A one-dimensional complex A₄B with contact forces

The real line holds four bosons A of mass 9 and charge −1 and one particle B of mass 4 and charge 6. H = Σpᵢ²/2mᵢ + Σgᵢⱼδ(xᵢ − xⱼ) over ten pairs (ħ = 1), with the charges' products g(AA) = 1 and g(AB) = −6. Is A₄B stable, and where is the bottom E of its spectrum?

Decimal bounds, including those on the margin of stability, are rounded outwards (lower ones down, upper ones up). Percentages come from the printed bounds.

A pair of reduced mass μ has the cusp exp(−κ|x|), with κ = −μg: κ(AA) = −1 × 9/2 = −9/2 and κ(AB) = 6 × 36/13 = 216/13. So AB is bound at −½ × 216/13 × 6 = −648/13.

Hall–Post: the internal kinetic energy is the sum of the pairs' relative ones with weights (mᵢ + mⱼ)/40, and each weight divides that pair's energy. Dropping the AA repulsion leaves E ≥ −4 × (648/13)/(13/40) = −103680/169 ≥ −613.4912.

Barta: E is at least the least Hψ/ψ of any positive ψ. The product ψ of the ten cusps cancels every δ, and decays in each gap at the rate a = Σκ of the pairs spanning it. With vᵢ = −∂ᵢ ln ψ/mᵢ, the three orderings up to reflection have
ordering | a | v | Hψ/ψ = −Σ½mv² | probability
AAAAB | 81/26, 198/13, 945/26, 864/13 | −9/26, −35/26, −61/26, −87/26, 216/13 | −729/1352 − 11025/1352 − 33489/1352 − 68121/1352 − 93312/169 = −214965/338 | 33/1577
AAABA | 81/26, 198/13, 945/26, 81/26 | −9/26, −35/26, −61/26, 108/13, 9/26 | −729/1352 − 11025/1352 − 33489/1352 − 23328/169 − 729/1352 = −4473/26 | 704/1577
AABAA | 81/26, 198/13, 198/13, 81/26 | −9/26, −35/26, 0, 35/26, 9/26 | −729/1352 − 11025/1352 − 11025/1352 − 729/1352 = −5877/338 | 840/1577
The least value, in AAAAB, proves E ≥ −214965/338 ≥ −635.9912. The probabilities go as 1/Πa, halved for AABAA with no separate mirror image, and averaging gives E ≤ −214443/2158 ≤ −99.3711.

The v need not be a gradient. Squaring ∂ᵢ + mᵢvᵢ proves E ≥ −max Σ½mv² whenever the separation speeds of two neighbours, before and after their exchange, add up to at least −2g: −2 for AA and 12 for AB. The optimum rounds to this, with v reversed and negated in mirror images.
ordering | v | Σ½mv²
AAAAB | 0, −0.43, −1.43, −2.43, 9.64 | 222.46535
AAABA | −1.27, −2.27, −3.27, 4.75, 4.68 | 222.24995
AABAA | −2.98, −3.98, 0, 3.98, 2.98 | 222.4872
In AAAAB, for instance, AA has 2 × (−0.43) = −0.86, AA has 2 × (−1) = −2 and AB has 12.07 − 0.07 = 12 with AAABA. Hence E ≥ −222.4872.

For an upper bound, let the rate in a gap depend freely on the two groups that it separates: a = 20.1 for A–A₃B, 48.5 for B–A₄, 36.4 for A₂–A₂B and 45.8 for AB–A₃.
ordering | probability | v | Σ½mv² | contacts Σga
AAAAB | 0.2028 | −67/30, −163/90, −47/45, −0.3, 12.125 | 336.6 | 20.1 + 36.4 + 45.8 − 291 = −188.7
AAABA | 0.4893 | −67/30, −163/90, −47/45, 6.425, 67/30 | 147.1 | 20.1 + 36.4 − 274.8 − 120.6 = −338.9
AABAA | 0.3079 | −67/30, −163/90, 0, 163/90, 67/30 | 74.41 | 20.1 − 218.4 − 218.4 + 20.1 = −396.6
The unrounded entries give E ≤ −163.0497, and sums of 3, 8 and 24 such functions, with identical particles told apart and then symmetrized, give −173.2330, −175.2511 and −176.4252 (8.4 s).

Against E ≤ −176.4252, relative gaps are 248% for Hall–Post, 260% for Barta and 26% for the unrounded v, whose bound is −222.3860 (6 ms). Dropping the AA repulsion lowers that to −273.032. Uncertified, the optimum's multipliers (and the trial state) give probability 0.387 (0.469) to AAABA, 0.189 (0.272) to AABAA and 0.424 (0.259) to AAAAB, while ⟨δ⟩ is 5.93 (9.47) for AA and 20.01 (17.11) for AB.

The same bound on the fragments gives thresholds of at least −166.4453 for A + A₃B, at least −107.9433 for A₂ + A₂B, −648/13 for AB + A₃ and 0 for B + A₄. So A₄B is stable, by at least 9.9799, or about 5.7% of |E|.